A massless particle in a hollow Gaussian well in one dimension: local-energy bounds for a nonlocal operator

In the continuum in one dimension (ħ = c = 1), H = |p| + V(r), where |p| = √(−∇²), r = |x| and V = −6r²e^(−r²). Bound the lowest level E for even parity and odd parity. Gaps are relative to the binding energy.

Bounds are rounded outwards (lower ones down, upper ones up). Gaps come from the printed numbers.

Dividing out x turns the odd sector into the radial problem in D = 3 dimensions, and the even one has D = 1. The kernel of |p| is negative off the diagonal, so Barta's inequality survives: E ≥ inf L, with L = V + (|p|ψ)/ψ, for any positive ψ. Take ψ = z^h Q(z), with z = a²/(a² + r²), h = (D + 1)/2 and a polynomial Q. Since z^h is the Poisson kernel, |p| acts on it by a derivative in a, and further derivatives give |p|z^(h+j) = z^h Tⱼ(z)/a, with T₀ = 2hz − 1 and Tⱼ₊₁ = Tⱼ + [Tⱼ/2 − (1 − z)(hTⱼ + zTⱼ′)]/(h + j). For each number of terms, a is chosen anew and linear programs choose Q, which is rounded to integers, and interval arithmetic proves each infimum. The tables show L at a few radii, the Ritz upper bound from the same functions, and the gap between the two bounds.

For even parity, D = 1, and the recursion starts with T₀ = −1 + 2z, T₁ = −1/2 − 2z + 4z², T₂ = −3/8 − 3z/4 − 3z² + 6z³ and T₃ = −5/16 − z/2 − z² − 4z³ + 8z⁴.
- a = 2 and Q = 1 give L = V + (−1 + 2z)/2 ≥ −1.92, tightest at r ≈ 1.0. This ψ has ⟨|p|⟩ = 1/4 and ⟨V⟩ ≈ −1.0033.
- a = 1.2 and Q = 6 − 5z give L = V + (−35 + 220z − 200z²)/(12Q) ≥ −1.53, tightest at r ≈ 1.0.
- a = 1.5 and Q = 1 + 8z − 8z² give L = V + (−4 − 16z + 112z² − 96z³)/(3Q) ≥ −1.4, tightest at r ≈ 1.1.
- a = 1.2 and Q = 2 + 17z − 34z² + 16z³ give L = V + (−55 − 250z + 3080z² − 5360z³ + 2560z⁴)/(24Q) ≥ −1.27, tightest at r ≈ 1.0.
- a = 1.2 and Q = 58 − 483z + 2786z² − 5741z³ + 4907z⁴ − 1512z⁵ give L ≥ −1.078, tightest at r ≈ 0.55, 1.2 and 2.6.
terms | L(0.2) | L(0.6) | L(1.2) | L(2.5) | L(6) | lower | upper | gap | lower bound's time
1 | 0.26 | −1.09 | −1.81 | −0.18 | −0.40 | −1.92 | −0.753 | 114% | 7 ms
2 | −0.99 | −0.97 | −1.45 | −0.09 | −0.39 | −1.53 | −0.879 | 64% | 0.2 s
3 | −1.01 | −0.83 | −1.34 | −0.36 | −1.06 | −1.4 | −0.993 | 40% | 0.2 s
4 | −1.20 | −1.09 | −1.21 | −0.34 | −0.97 | −1.27 | −1.003 | 26% | 0.2 s
6 | −0.873 | −1.067 | −1.077 | −1.069 | −0.544 | −1.078 | −1.0186 | 5.8% | 0.6 s
With up to eight terms Ritz reaches −1.0194, which leaves a gap of 5.7% of the binding energy, itself about 1.02.

For odd parity, D = 3, and the recursion starts with T₀ = −1 + 4z, T₁ = −1/4 − 2z + 6z², T₂ = −1/8 − z/2 − 3z² + 8z³ and T₃ = −5/64 − z/4 − 3z²/4 − 4z³ + 10z⁴.
- a = 1.5 and Q = 1 give L = V + (−2 + 8z)/3 ≥ −1.11, tightest at r ≈ 1.1. This ψ has ⟨|p|⟩ = 1 and ⟨V⟩ ≈ −1.4032.
- a = 1.2 and Q = 6 − 5z give L = V + (−95 + 680z − 600z²)/(24Q) ≥ −0.94, tightest at r ≈ 1.1.
- a = 0.8 and Q = 8 − 17z + 10z² give L = V + (−25 + 305z − 660z² + 400z³)/(4Q) ≥ −0.84, tightest at r ≈ 1.2.
- a = 2 and Q = 8 − 43z + 87z² − 50z³ give L = V + (−135 + 2784z − 15408z² + 28672z³ − 16000z⁴)/(64Q) ≥ −0.73, tightest at r ≈ 1.1 and 2.5.
- a = 1.2 and Q = 27 − 199z + 1091z² − 2306z³ + 2052z⁴ − 660z⁵ give L ≥ −0.598, tightest at r ≈ 1.3 and 2.8.
terms | L(0.25) | L(0.8) | L(1.5) | L(3) | L(8) | lower | upper | gap | lower bound's time
1 | 1.576 | −0.615 | −0.756 | −0.140 | −0.576 | −1.11 | −0.4032 | 128% | 7 ms
2 | −0.159 | −0.577 | −0.610 | −0.106 | −0.568 | −0.94 | −0.4929 | 81% | 0.2 s
3 | 1.966 | −0.462 | −0.655 | −0.279 | −0.704 | −0.84 | −0.5317 | 56% | 0.2 s
4 | −0.355 | −0.501 | −0.553 | −0.464 | −0.051 | −0.73 | −0.5427 | 34% | 0.3 s
6 | 0.029 | −0.554 | −0.573 | −0.586 | −0.495 | −0.598 | −0.5512 | 8.5% | 0.6 s
With up to eight terms Ritz reaches −0.5513, which leaves a gap of 8.5% of the binding energy, itself about 0.552.

The step from even parity to odd parity is between 0.42 and 0.53.